Density-matrix conditions for the Petersen graph in the Hubbard model

The 10 sites have one orbital each, and the 15 bonds are 1–2–3–4–5, 1–5, 1–6, 2–7, 3–8, 4–9, 5–10, 6–8, 6–9, 7–9, 7–10 and 8–10. The Hamiltonian is H = −t Σ hᵢⱼ + U Σ nᵢ↑nᵢ↓, where hᵢⱼ = Σσ (c†ᵢσ cⱼσ + h.c.) hops along a bond. Here t = −1 and U = 8, so energies are in units of |t|.

We bound E₀, the lowest energy of this finite lattice model with 11 electrons and any spin, by minimizing ⟨H⟩ under conditions that every two-electron density matrix obeys. The dual solutions are verified in interval arithmetic.

Bounds are rounded outwards (lower ones down, upper ones up, after a tiny safety margin that can shift even round values). Gaps, gains and their percentages come from the printed numbers.

The one-electron levels are −2 (four times), 1 (five times) and 3, so 11 free electrons leave an open shell, with three in the five orbitals at 1. The best determinant found, with Sᶻ = 3/2, gives E₀ ≤ 3.594 and a Lanczos vector of spin 1/2 over 52,920 determinants gives E₀ ≤ 2.194, a correlation energy of 1.400.

Averaged over spin rotations and the 120 permutations of the sites that preserve H, the one- and two-electron density matrices have 47 distinct entries, which fix ⟨H⟩ and are tied by ⟨Σnᵢ⟩ = 11 and ⟨c†c(Σnᵢ − 11)⟩ = 0. Condition D asks for ⟨A†A⟩ ≥ 0 for every combination A of products cc, which gives blocks of 55 singlet and 45 triplet pairs. Alone, it lets all 55 electron pairs take the ground state of two electrons with the one-body terms divided by 10. That energy is at least −0.3921 for a singlet and −0.4001 for a triplet, so E₀ ≥ 55×(−0.4001) = −22.0055. This puts 2.75 electrons in one orbital.

Q does the same for c†c†, and G for c†c less a constant, with 100 charge and 100 spin operators. T1 and T2 ask for ⟨A†A + AA†⟩ ≥ 0 with A made of ccc or of c†cc, in which three-electron terms cancel; T2 has 1000 spin-½ and 450 spin-3/2 operators. Symmetry splits the blocks further.

conditions | largest block | seconds | E₀ ≥ | gap/correlation energy
DQ | 19 | 0.07 | −2.028 | 302%
DG | 28 | 0.2 | −0.954 | 225%
DQG | 28 | 0.2 | 0.206 | 142%
DQG + T1 | 84 | 0.9 | 0.772 | 102%
DQG + T2 terms within a bond | 31 | 0.3 | 0.244 | 139%
DQG + T2 terms on any two sites | 76 | 0.5 | 0.531 | 119%
DQG + T1 + T2 | 256 | 12 | 1.214 | 70%
DQG at Sᶻ = ½, without the spin average | 55 | 1.0 | 0.286 | 136%

The optima found violate the missing conditions by these lowest eigenvalues, for A with a unit vector of coefficients over distinct products of spin orbitals.

optimum | Q (singlet, triplet) | G (charge, spin) | T1 (spin ½, 3/2) | T2 (spin ½, 3/2)
D | −1.8, −0.38 | −3.2, −0.15 | −1.8, −0.38 | −3.2, −0.15
DQ | imposed | −0.37, −0.47 | −0.10, −0.076 | −0.49, −0.49
DG | −0.086, −0.039 | imposed | −0.12, −0.071 | −0.17, −0.13
DQG | imposed | imposed | −0.068, −0.046 | −0.12, −0.075
DQG + T1 | imposed | imposed | imposed | −0.034, −0.050

A most violated T2 operator at the DQG optimum has 0%, 38% and 62% of its weight on one, two and three sites. Of the 1.008 that T1 and T2 gain together, T1 alone brings 56% and T2 within bonds 4%. Taking one block out of DQG lowers its unrounded bound by 0.990 for Q's singlets, 0.396 for G's spin block, 0.162 for D's singlets, 0.069 for G's charge block and 0.037 for Q's triplets, and by under 0.001 for D's triplets. Some of the uncertified optimal moments compare with the symmetry-averaged trial state's as follows.

moment | DQ | DQG | all five | trial state
⟨n₁↑n₁↓⟩ | 0.111 | 0.120 | 0.131 | 0.133
⟨h₁₂⟩ | −0.724 | −0.628 | −0.616 | −0.562
⟨S₁·S₂⟩ | −0.409 | −0.209 | −0.183 | −0.152
natural occupation 5 | 0.691 | 0.774 | 0.783 | 0.786
natural occupation 6 | 0.691 | 0.774 | 0.783 | 0.786
natural occupation 7 | 0.691 | 0.774 | 0.783 | 0.786

As U varies, the first three rungs give these lower bounds.

U | best determinant | trial spin | E₀ ≤ | DQ | DG | DQG | last gap/correlation energy
−4 | −26.881 | 1/2 | −28.104 | −149.311 | −30.003 | −29.624 | 124%
1 | −10.230 | 3/2 | −10.331 | −10.914 | −10.622 | −10.488 | 155%
2 | −7.536 | 3/2 | −7.932 | −9.337 | −8.683 | −8.420 | 123%
4 | −2.727 | 3/2 | −3.892 | −6.668 | −5.535 | −5.072 | 101%
8 | 3.594 | 1/2 | 2.194 | −2.028 | −0.954 | 0.206 | 142%
16 | 12.799 | 1/2 | 11.625 | 6.469 | 5.589 | 9.108 | 214%